A sum of squares for free fermions on a graph of five sites and five bonds

The c are fermion operators, and n = c†c. There are N particles. Enclose the lowest eigenvalue E₀ of
  (a) H = 3n₄ + 3n₅ − (c†₁c₂ + c†₂c₃ + c†₂c₄ + c†₂c₅ + c†₄c₅ + h.c.); N = 3
  (b) H = n₁ + n₃ − (3c†₁c₂ + 3c†₂c₃ + 3c†₂c₄ + 3c†₂c₅ + 3c†₄c₅ + h.c.); N = 2

Bounds are rounded outwards (lower ones down, upper ones up). Unless stated otherwise, percentages come from the rounded numbers as printed.

(a) The aim is to write the energy as a constant plus squares A†A, whose means cannot be negative. H is unchanged by complex conjugation and the site permutations (1 3) and (4 5). Average the ground state over the group that these generate, and write ≃ between operators that then have equal means. Then H ≃ 6n₄ − 4c†₁c₂ − 4c†₂c₄ − 2c†₄c₅. Take
  A₁ = c₁ − 4c₂ + c₃ − 2c₄ + 10c₅
    A₁†A₁ = n₁ + 16n₂ + n₃ + 4n₄ + 100n₅ − (4c†₁c₂ − c†₁c₃ + 2c†₁c₄ − 10c†₁c₅ + 4c†₂c₃ − 8c†₂c₄ + 40c†₂c₅ + 2c†₃c₄ − 10c†₃c₅ + 20c†₄c₅ + h.c.) ≃ 2n₁ + 16n₂ + 104n₄ − 16c†₁c₂ + 2c†₁c₃ + 32c†₁c₄ − 64c†₂c₄ − 40c†₄c₅
  A₂ = 5c†₂ + 5c†₃ + c†₄ + c†₅
    A₂†A₂ = 52 − 25n₂ − 25n₃ − n₄ − n₅ − (25c†₂c₃ + 5c†₂c₄ + 5c†₂c₅ + 5c†₃c₄ + 5c†₃c₅ + c†₄c₅ + h.c.) ≃ 52 − 25n₁ − 25n₂ − 2n₄ − 50c†₁c₂ − 20c†₁c₄ − 20c†₂c₄ − 2c†₄c₅
  (Σn − 3) ≃ −3 + 2n₁ + n₂ + 2n₄, whose mean is 0
Let W = 5A₁†A₁ + 8A₂†A₂ + 108(Σn − 3), and compare it with the energy term by term:
operator | coefficient in W | in 120H
c†₁c₂ | 5·(−16) + 8·(−50) = −480 | −480
c†₂c₄ | 5·(−64) + 8·(−20) = −480 | −480
c†₄c₅ | 5·(−40) + 8·(−2) = −216 | −240
n₄ | 5·104 + 8·(−2) + 108·2 = 720 | 720
n₁ | 5·2 + 8·(−25) + 108·2 = 26 | 0
c†₁c₃ | 5·2 = 10 | 0
c†₁c₄ | 5·32 + 8·(−20) = 0 | 0
n₂ | 5·16 + 8·(−25) + 108 = −12 | 0
1 | 8·52 + 108·(−3) = 92 | 0
So 120H ≃ W − 92 − 26n₁ + 12n₂ − 10c†₁c₃ − 24c†₄c₅. As ⟨W⟩ ≥ 0 and products of n's have means in [0, 1] and the other terms in [−½, ½], E₀ ≥ (−92 − 26 − 5 − 12)/120 = −9/8 = −1.125.

For an upper bound, take the state (unnormalized; a ket lists its sites' occupations, and its own creation operators stand in the order of those sites):
  7|11100⟩ − |11010⟩ − |11001⟩ − 3|10110⟩ − 3|10101⟩ − |01110⟩ − |01101⟩ on sites 1, 2, 3, 4 and 5, with ⟨c†₁c₂⟩ = ⟨c†₂c₃⟩ = 6/71, ⟨c†₂c₄⟩ = ⟨c†₂c₅⟩ = 21/71, ⟨c†₄c₅⟩ = ⟨n₄⟩ = ⟨n₅⟩ = 11/71
This gives −4·(6/71) − 4·(21/71) − 2·(11/71) = −130/71 from the hopping and 6·(11/71) = 66/71 from the site terms. So ⟨H⟩ = −64/71 ≤ −0.9014.

Hence −1.125 ≤ E₀ ≤ −0.9014, a gap of 12% of the energy that the trial state gains by hopping (1.831). Numerically (uncertified) E₀ ≈ −0.9032, so the lower bound has over 99% of the slack. Of the unrounded lower bound's slack in the ground state, in shares rounded to add up, the squares in turn hold 5%, 9%, and the leftover terms 86%.

(b) Average as before. Then H ≃ 2n₁ − 12c†₁c₂ − 12c†₂c₄ − 6c†₄c₅. Take
  A₁ = c₁ − 8c₂ + 9c₃ − 3c₄ + 9c₅
    A₁†A₁ = n₁ + 64n₂ + 81n₃ + 9n₄ + 81n₅ − (8c†₁c₂ − 9c†₁c₃ + 3c†₁c₄ − 9c†₁c₅ + 72c†₂c₃ − 24c†₂c₄ + 72c†₂c₅ + 27c†₃c₄ − 81c†₃c₅ + 27c†₄c₅ + h.c.) ≃ 82n₁ + 64n₂ + 90n₄ − 160c†₁c₂ + 18c†₁c₃ + 120c†₁c₄ − 96c†₂c₄ − 54c†₄c₅
  A₂ = 3c†₁ + 6c†₂ + 2c†₃ + 5c†₄ + 4c†₅
    A₂†A₂ = 90 − 9n₁ − 36n₂ − 4n₃ − 25n₄ − 16n₅ − (18c†₁c₂ + 6c†₁c₃ + 15c†₁c₄ + 12c†₁c₅ + 12c†₂c₃ + 30c†₂c₄ + 24c†₂c₅ + 10c†₃c₄ + 8c†₃c₅ + 20c†₄c₅ + h.c.) ≃ 90 − 13n₁ − 36n₂ − 41n₄ − 60c†₁c₂ − 12c†₁c₃ − 90c†₁c₄ − 108c†₂c₄ − 40c†₄c₅
  (Σn − 2) ≃ −2 + 2n₁ + n₂ + 2n₄, whose mean is 0
Let W = 3A₁†A₁ + 4A₂†A₂ − 53(Σn − 2):
operator | in W | in 60H
c†₁c₂ | 3·(−160) + 4·(−60) = −720 | −720
c†₂c₄ | 3·(−96) + 4·(−108) = −720 | −720
c†₄c₅ | 3·(−54) + 4·(−40) = −322 | −360
n₁ | 3·82 + 4·(−13) − 53·2 = 88 | 120
c†₁c₃ | 3·18 + 4·(−12) = 6 | 0
c†₁c₄ | 3·120 + 4·(−90) = 0 | 0
n₂ | 3·64 + 4·(−36) − 53 = −5 | 0
n₄ | 3·90 + 4·(−41) − 53·2 = 0 | 0
1 | 4·90 − 53·(−2) = 466 | 0
So 60H ≃ W − 466 + 32n₁ + 5n₂ − 6c†₁c₃ − 38c†₄c₅. Thus E₀ ≥ (−466 − 3 − 19)/60 = −122/15 ≥ −8.1334.

For an upper bound, take the state:
  2|11000⟩ + 3|10010⟩ + 3|10001⟩ − 2|01100⟩ + 4|01010⟩ + 4|01001⟩ + 3|00110⟩ + 3|00101⟩ on sites 1, 2, 3, 4 and 5, with ⟨c†₁c₂⟩ = ⟨c†₂c₃⟩ = 6/19, ⟨c†₂c₄⟩ = ⟨c†₂c₅⟩ = 3/19, ⟨c†₄c₅⟩ = 17/38, ⟨n₁⟩ = ⟨n₃⟩ = 11/38
This gives −12·(6/19) − 12·(3/19) − 6·(17/38) = −159/19 from the hopping and 2·(11/38) = 11/19 from the site terms. So ⟨H⟩ = −148/19 ≤ −7.7894.

Hence −8.1334 ≤ E₀ ≤ −7.7894, a gap of 4.1% of the energy that the trial state gains by hopping (8.368). Numerically E₀ ≈ −7.7977, so the lower bound has 98% of the slack. The squares hold 2%, 20%, and the leftover terms 78%.